Inner projections for Hooke's atom

Two electrons in ℝ³ have H = ½(p₁² + p₂² + r₁² + r₂²) + V in oscillator units, with V = 0.8/r at distance r. In atomic units that is ω = 25/16. E is the second level with relative angular momentum 1 (a triplet) and an unexcited centre of mass.

Bounds are rounded outwards (lower ones down, upper ones up). Gaps come from the printed numbers.

Write the state as f(r) times the free r exp(−r²/4). On f, H = 4 + K + V, and means ⟨…⟩ have the weight r⁴ exp(−r²/2). Here Krᵏ = k rᵏ − k(k + 3) rᵏ⁻², so Kr = −4/r + r and Kr² = −10 + 2r². Its levels are 0, 2, 4, 6, … ⟨Krᵏ⟩ = 0 and ⟨r⟩ = μ = (8/3)√(2/π) ≈ 2.127692 give ⟨r⁻¹⟩ = (1/4)μ, ⟨r²⟩ = 5, ⟨r³⟩ = 6μ, ⟨r⁴⟩ = 35 and ⟨r⁵⟩ = 48μ.

Schwarz's inequality gives V ≥ |g⟩⟨g|/⟨g²/V⟩ for any g. Choosing g = (K − ε)f makes this weaker repulsion solvable: it lifts as many of K's levels above ε as the quadratic form G = ⟨fg⟩ + ⟨g²/V⟩ has negative directions. Try f = 1 − (1/5)r², with Kf = 2 − (2/5)r² and 1/V = r/0.8:
⟨f²⟩ = ⟨1 − (2/5)r² + (1/25)r⁴⟩ = 1 − 2 + 7/5 = 2/5
⟨rf²⟩ = ⟨r − (2/5)r³ + (1/25)r⁵⟩ = μ − (12/5)μ + (48/25)μ = (13/25)μ.
So G ≈ 1.3830(ε − 2)² − 0.40000(ε − 2), negative from 2.000 to 2.289. Hence E − 4 ≥ 2.289.

At ε = 2.368, one of two levels must be lifted:
f = 1 + 0.414r − 0.365r²
g = −1.656/r + 1.282 − 0.566352r + 0.13432r²
⟨fg⟩ ≈ ⟨−1.656/r + 0.596416 + 0.568836r − 0.5680797r² + 0.262327r³ − 0.0490268r⁴⟩ ≈ −0.28157
⟨g²/V⟩ ≈ ⟨3.42792/r − 5.30748 + 4.399102r − 2.371243r² + 0.8314388r³ − 0.190181r⁴ + 0.02255233r⁵⟩ ≈ 0.28082.
G ≈ −0.00075 < 0, so E − 4 ≥ 2.368. Bazley's projection on 2, 3, 4, 8 and 16 of K's eigenfunctions gives 2.318, 2.353, 2.364, 2.3735 and 2.37583.

Building f from the first n of 1, r, r², …, with Rayleigh–Ritz in the same, encloses E − 4. Gaps are relative to V's shift of this level, about 0.377.
n | lower | upper | gap | time
3 | 2.3689 | 2.3774 | 2.3% | 10 ms
4 | 2.376501 | 2.376572 | 0.019% | 10 ms
6 | 2.376567623 | 2.376567688 | 1.7×10⁻⁵% | 20 ms
So 6.376567623 ≤ E ≤ 6.376567688.